At which order in the interaction does each density-matrix bound fail? Triacetylene (C₆H₂), (8e, 8o)

The model geometry is linear, with these bond lengths in Å: C1–C2, C5–C6 1.21; C2–C3, C4–C5 1.35; C3–C4 1.22; C1–H1, C6–H2 1.05. H is the Coulomb Hamiltonian of 8 electrons in the 8 active orbitals of a ¹Ag CASSCF/def2-SVP solution, with 15 inner orbitals (7 ag, 6 b₁u, 1 b₂u, 1 b₃u) kept full. The orbitals listed are the canonical Hartree–Fock orbitals of this H. This finite model is defined by its integrals in double precision, and its lower bounds say nothing about the continuum.

Orbitals (D2h labels; main atomic weights):
1 (b₂g), 2 (b₃g): π(C1–C2, C5–C6); C2/C5 2p 53%, C1/C6 2p 43%
3 (b₂u), 4 (b₃u): π(C1–C2, C5–C6); C1/C6 2p 55%, C2/C5 2p 44%
5 (b₂g), 6 (b₃g): π*(C1–C2, C5–C6); C1/C6 2p 57%, C2/C5 2p 38%
7 (b₂u), 8 (b₃u): π*(C1–C2, C5–C6); C2/C5 2p 50%, C1/C6 2p 44%

The determinant Φ with occupations |22220000⟩ lies at −227.9977 hartree. E is H's lowest singlet eigenvalue, in millihartree (mEh) from there, and −E will be called the correlation energy. Now let F be Φ's Fock operator and H(λ) = F + λ(H − F), with integrals again in double precision. E(λ) is its lowest singlet eigenvalue minus ⟨Φ|H(λ)|Φ⟩. How do the lower bounds on E(λ)/λ² depend on λ?

Energy bounds are rounded outwards (lower ones down, upper ones up). The gaps and percentages that follow come from the printed numbers.

⟨H⟩ is linear in the one- and two-electron density matrices (the moments), so its minimum under conditions that every state obeys is a lower bound, here certified in interval arithmetic. The minimizing moments are called the optimum. With annihilators a, occupations n = a†a and their total N, ⟨B†B⟩ ≥ 0 for any linear combination B of monomials aa (D), a†a† (Q) or a†a (G). For aaa (T1) or a†aa (T2), the three-electron terms cancel in ⟨B†B + BB†⟩ ≥ 0. The moments are spin-invariant, and obey the sum rules ⟨X(N − 8)⟩ = ⟨XS_z⟩ = 0 for X = 1 or a†a.

The orbital energies are −448, −448, −403, −403, 235, 235, 337, 337 mEh. As λ → 0, E/λ² tends to the MP2 energy. In it, moving electrons i,j → a,b gives −c(x² + y² − xy)/Δ, with the repulsion integrals x = (i,a|j,b) and y = (i,b|j,a), the rise Δ in orbital energies, and c = 1, 2 or 4 orderings of the indices. The largest terms are:
1,4 → 5,8: (1,5|4,8) = 70 and (1,8|4,5) = 63, so −4×(70² + 63² − 70×63)/1423 = −12.5
2,3 → 6,7: (2,6|3,7) = 70 and (2,7|3,6) = 63, so −4×(70² + 63² − 70×63)/1423 = −12.5
3,4 → 5,6: (3,5|4,6) = 7 and (3,6|4,5) = 58, so −4×(7² + 58² − 7×58)/1276 = −9.4
1,2 → 5,6: (1,5|2,6) = −58 and (1,6|2,5) = −7, so −4×(58² + 7² − 58×7)/1366 = −8.8
1,3 → 5,7: (1,5|3,7) = −57 and (1,7|3,5) = −7, so −4×(57² + 7² − 57×7)/1423 = −8.1
2,4 → 6,8: (2,6|4,8) = −57 and (2,8|4,6) = −7, so −4×(57² + 7² − 57×7)/1423 = −8.1
3,4 → 7,8: (3,7|4,8) = −57 and (3,8|4,7) = −7, so −4×(57² + 7² − 57×7)/1480 = −7.8
From unrounded integrals, all terms add up to −114.20 (uncertified).

Bounds on E/λ², from above by the numerically exact full-CI state Ψ, with each gap as a share of that correlation energy. Pauli caps each spin orbital at one electron, and – was not solved. At λ = 2 and −1, the lowest state is no longer one that resembles Φ.
λ | weight of Φ | upper | D+Pauli | DQ | DG | DQG | DQG+T1 | DQG+T1+T2
1/32 | 0.99992 | −114.788 | −125917 (109595%) | −695 (505%) | −118.06 (2.9%) | −116.387 (1.4%) | −115.090 (0.26%) | –
1/16 | 0.99968 | −115.379 | −63019 (54519%) | −668 (479%) | −118.69 (2.9%) | −116.991 (1.4%) | −115.684 (0.26%) | –
1/8 | 0.9987 | −116.5757 | −31567 (26979%) | −619 (431%) | −120.00 (2.9%) | −118.236 (1.4%) | −116.909 (0.29%) | −116.5790 (0.0028%)
1/4 | 0.9945 | −119.0347 | −15838 (13205%) | −544 (357%) | −122.77 (3.1%) | −120.895 (1.6%) | −119.519 (0.41%) | −119.0585 (0.020%)
1/2 | 0.9762 | −124.3131 | −7972 (6313%) | −477 (284%) | −129.12 (3.9%) | −127.03 (2.2%) | −125.494 (0.95%) | −124.4951 (0.15%)
1 | 0.884 | −138.017 | −4050 (2834%) | −2705 (1860%) | −146.76 (6.3%) | −144.68 (4.8%) | −142.11 (3.0%) | −139.359 (0.97%)
2 | 0.000 | −263.6481 | −2200 (734%) | −2063 (682%) | −265.69 (0.77%) | −265.574 (0.73%) | −263.906 (0.098%) | −263.7812 (0.050%)
−1/2 | 0.9829 | −105.337 | −12366 (11639%) | −3761 (3470%) | −108.91 (3.4%) | −108.08 (2.6%) | −106.826 (1.4%) | −105.539 (0.19%)
−1 | 0.000 | −853.7142 | −6776 (694%) | −4724 (453%) | −857.45 (0.44%) | −857.42 (0.43%) | −853.8951 (0.021%) | −853.7319 (0.0021%)
seconds at λ = 1 | – | – | 0.04 | 0.07 | 0.09 | 0.1 | 0.3 | 1.6

If a gap in E goes as λᵖ, then doubling λ multiplies the gap in E/λ² by 2ᵖ⁻².
conditions | λ | p
D+Pauli | 1/32 to 1/16 | 2 + log₂(62903.621/125802.212) = 1.0
DQ | 1/32 to 1/16 | 2 + log₂(552.621/580.212) = 1.9
DG | 1/32 to 1/16 | 2 + log₂(3.311/3.272) = 2.0
DQG | 1/32 to 1/16 | 2 + log₂(1.612/1.599) = 2.0
DQG+T1 | 1/32 to 1/16 | 2 + log₂(0.305/0.302) = 2.0
DQG+T1+T2 | 1/8 to 1/4 | 2 + log₂(0.0238/0.0033) = 4.9
To judge by these couplings: D+Pauli fails already at first order; DQ, DG, DQG and DQG+T1 get the second-order (MP2) term wrong; DQG+T1+T2 has an error that falls much faster than λ².

An eigenvalue is the least value of a condition's mean square over B with coefficients of norm 1. These are uncertified, like the moments below (– if above −10⁻⁵).
λ | 1/8 | 1/4 | 1/2 | 1 | 2 | −1/2 | −1
G at the DQ optimum | −0.035 | −0.12 | −0.61 | −3.0 | −3.0 | −3.0 | −3.0
T1 at the DQG optimum | −0.00004 | −0.00018 | −0.0011 | −0.011 | −0.12 | −0.00073 | −0.12
T2 at the DQG optimum | −0.00012 | −0.00050 | −0.0023 | −0.016 | −0.20 | −0.0016 | −0.22

At λ = 1/4, the DQ optimum violates G, for example on orbitals 1, 2, 3, 4 [π(C1–C2, C5–C6)]. Take B₁ = a†₁↑a₃↑ and B₂ = a†₄↑a₂↑.
rounded mean of | Ψ | DQ
B₁†B₁ = (1−n₁↑)n₃↑ = n₃↑ − n₁↑n₃↑ | 0.001 | −0.002
B₂†B₂ = n₂↑(1−n₄↑) = n₂↑ − n₂↑n₄↑ | 0.001 | −0.002
B₁†B₂ = a†₃↑a₁↑a†₄↑a₂↑ = a†₃↑a†₄↑a₂↑a₁↑ | 0.000 | 0.006
The last column's −0.002 for B₁ is already impossible, and the cross term makes it worse. For B = B₁ − B₂, ⟨B†B⟩ = −0.002 − 0.002 − 2×0.006 = −0.016, against 0.002 in Ψ.

At λ = 1/4, the DQG optimum violates T1, for example on orbitals 1, 2 [π(C1–C2, C5–C6)] and 5, 6, 7, 8 [π*(C1–C2, C5–C6)]. Take B₁ = a₈↑a₅↑a₂↓, B₂ = a₈↑a₆↓a₁↑ and B₃ = a₇↓a₅↑a₁↑ (braces are anticommutators).
rounded mean of | Ψ | DQG
{B₁†, B₁} = n₂↓n₅↑n₈↑ + (1−n₂↓)(1−n₅↑)(1−n₈↑) = 1 − n₂↓ − n₅↑ − n₈↑ + n₂↓n₅↑ + n₂↓n₈↑ + n₅↑n₈↑ | 0.000913 | 0.000882
{B₂†, B₂} = n₁↑n₆↓n₈↑ + (1−n₁↑)(1−n₆↓)(1−n₈↑) | 0.000756 | 0.000487
{B₃†, B₃} = n₁↑n₅↑n₇↓ + (1−n₁↑)(1−n₅↑)(1−n₇↓) | 0.000558 | 0.000303
{B₁†, B₂} = [n₈↑ + (1−n₈↑)]a†₂↓a†₅↑a₆↓a₁↑ = a†₂↓a†₅↑a₆↓a₁↑ | 0.000515 | 0.000452
{B₁†, B₃} = [n₅↑ + (1−n₅↑)]a†₂↓a†₈↑a₇↓a₁↑ = a†₂↓a†₈↑a₇↓a₁↑ | −0.000320 | −0.000424
{B₂†, B₃} = [n₁↑ + (1−n₁↑)]a†₆↓a†₈↑a₇↓a₅↑ = a†₆↓a†₈↑a₇↓a₅↑ | 0.000193 | 0.000041
For B = B₁ − B₂ + B₃, the last column gives ⟨B†B + BB†⟩ = 0.000882 + 0.000487 + 0.000303 − 2×0.000452 − 2×0.000424 − 2×0.000041 = −0.000162, against 0.000171 in Ψ.

At λ = 1/4, the DQG optimum violates T2, for example on orbitals 1, 4 [π(C1–C2, C5–C6)] and 5, 7, 8 [π*(C1–C2, C5–C6)]. Take B₁ = a†₇↓a₅↑a₁↑ and B₂ = a†₇↓a₈↑a₄↑.
rounded mean of | Ψ | DQG
{B₁†, B₁} = n₁↑n₅↑(1−n₇↓) + (1−n₁↑)(1−n₅↑)n₇↓ = n₇↓ + n₁↑n₅↑ − n₁↑n₇↓ − n₅↑n₇↓ | 0.000753 | 0.000832
{B₂†, B₂} = n₄↑(1−n₇↓)n₈↑ + (1−n₄↑)n₇↓(1−n₈↑) | 0.000557 | 0.000306
{B₁†, B₂} = [(1−n₇↓) + n₇↓]a†₁↑a†₅↑a₈↑a₄↑ = a†₁↑a†₅↑a₈↑a₄↑ | −0.000628 | −0.000540
In the last column the cross term's size exceeds the Cauchy–Schwarz limit √(0.000832×0.000306) = 0.000505. For B = B₁ + 2B₂, ⟨B†B + BB†⟩ = 0.000832 + 4×0.000306 − 4×0.000540 = −0.000104, against 0.000469 in Ψ.

At λ = 2, the DQ optimum violates G, for example on orbitals 1, 2 [π(C1–C2, C5–C6)] and 5, 6 [π*(C1–C2, C5–C6)]. Take B₁ = a†₁↑a₂↓ and B₂ = a†₅↑a₆↓.
rounded mean of | Ψ | DQ
B₁†B₁ = (1−n₁↑)n₂↓ = n₂↓ − n₁↑n₂↓ | 0.227 | −0.250
B₂†B₂ = (1−n₅↑)n₆↓ = n₆↓ − n₅↑n₆↓ | 0.226 | −0.250
B₁†B₂ = a†₂↓a₁↑a†₅↑a₆↓ = a†₂↓a†₅↑a₆↓a₁↑ | 0.007 | −1.250
The last column's −0.250 for B₁ is already impossible, and the cross term makes it worse. For B = B₁ + B₂, ⟨B†B⟩ = −0.250 − 0.250 − 2×1.250 = −3.000, against 0.467 in Ψ.

At λ = −1, the DG optimum violates Q, for example on orbitals 1, 2, 3, 4 [π(C1–C2, C5–C6)] and 7, 8 [π*(C1–C2, C5–C6)]. Take B₁ = a†₄↑a†₇↑, B₂ = a†₃↑a†₈↑, B₃ = a†₃↑a†₄↑ and B₄ = a†₁↑a†₂↑.
rounded mean of | Ψ | DG
B₁†B₁ = (1−n₄↑)(1−n₇↑) = 1 − n₄↑ − n₇↑ + n₄↑n₇↑ | 0.26966 | 0.27100
B₂†B₂ = (1−n₃↑)(1−n₈↑) = 1 − n₃↑ − n₈↑ + n₃↑n₈↑ | 0.26966 | 0.27100
B₃†B₃ = (1−n₃↑)(1−n₄↑) = 1 − n₃↑ − n₄↑ + n₃↑n₄↑ | 0.25925 | 0.26188
B₄†B₄ = (1−n₁↑)(1−n₂↑) = 1 − n₁↑ − n₂↑ + n₁↑n₂↑ | 0.23298 | 0.23635
B₁†B₂ = a₇↑a₄↑a†₃↑a†₈↑ = a†₃↑a†₈↑a₇↑a₄↑ | 0.00083 | 0.00727
B₁†B₃ = (1 − n₄↑)a†₃↑a₇↑ | 0.01416 | 0.01077
B₁†B₄ = a₇↑a₄↑a†₁↑a†₂↑ = a†₁↑a†₂↑a₇↑a₄↑ | 0.03480 | 0.03567
B₂†B₃ = −(1 − n₃↑)a†₄↑a₈↑ | 0.01416 | 0.01077
B₂†B₄ = a₈↑a₃↑a†₁↑a†₂↑ = a†₁↑a†₂↑a₈↑a₃↑ | 0.03480 | 0.03567
B₃†B₄ = a₄↑a₃↑a†₁↑a†₂↑ = a†₁↑a†₂↑a₄↑a₃↑ | 0.24394 | 0.24654
For B = B₁ + B₂ + 10B₃ − 11B₄, the last column gives ⟨B†B⟩ = 0.27100 + 0.27100 + 100×0.26188 + 121×0.23635 + 2×0.00727 + 20×0.01077 − 22×0.03567 + 20×0.01077 − 22×0.03567 − 220×0.24654 = −0.03459, against 0.02496 in Ψ.

The DQ gap is 294 times the DG gap with repulsion (λ = 1), and 1036 times it with attraction (λ = −1).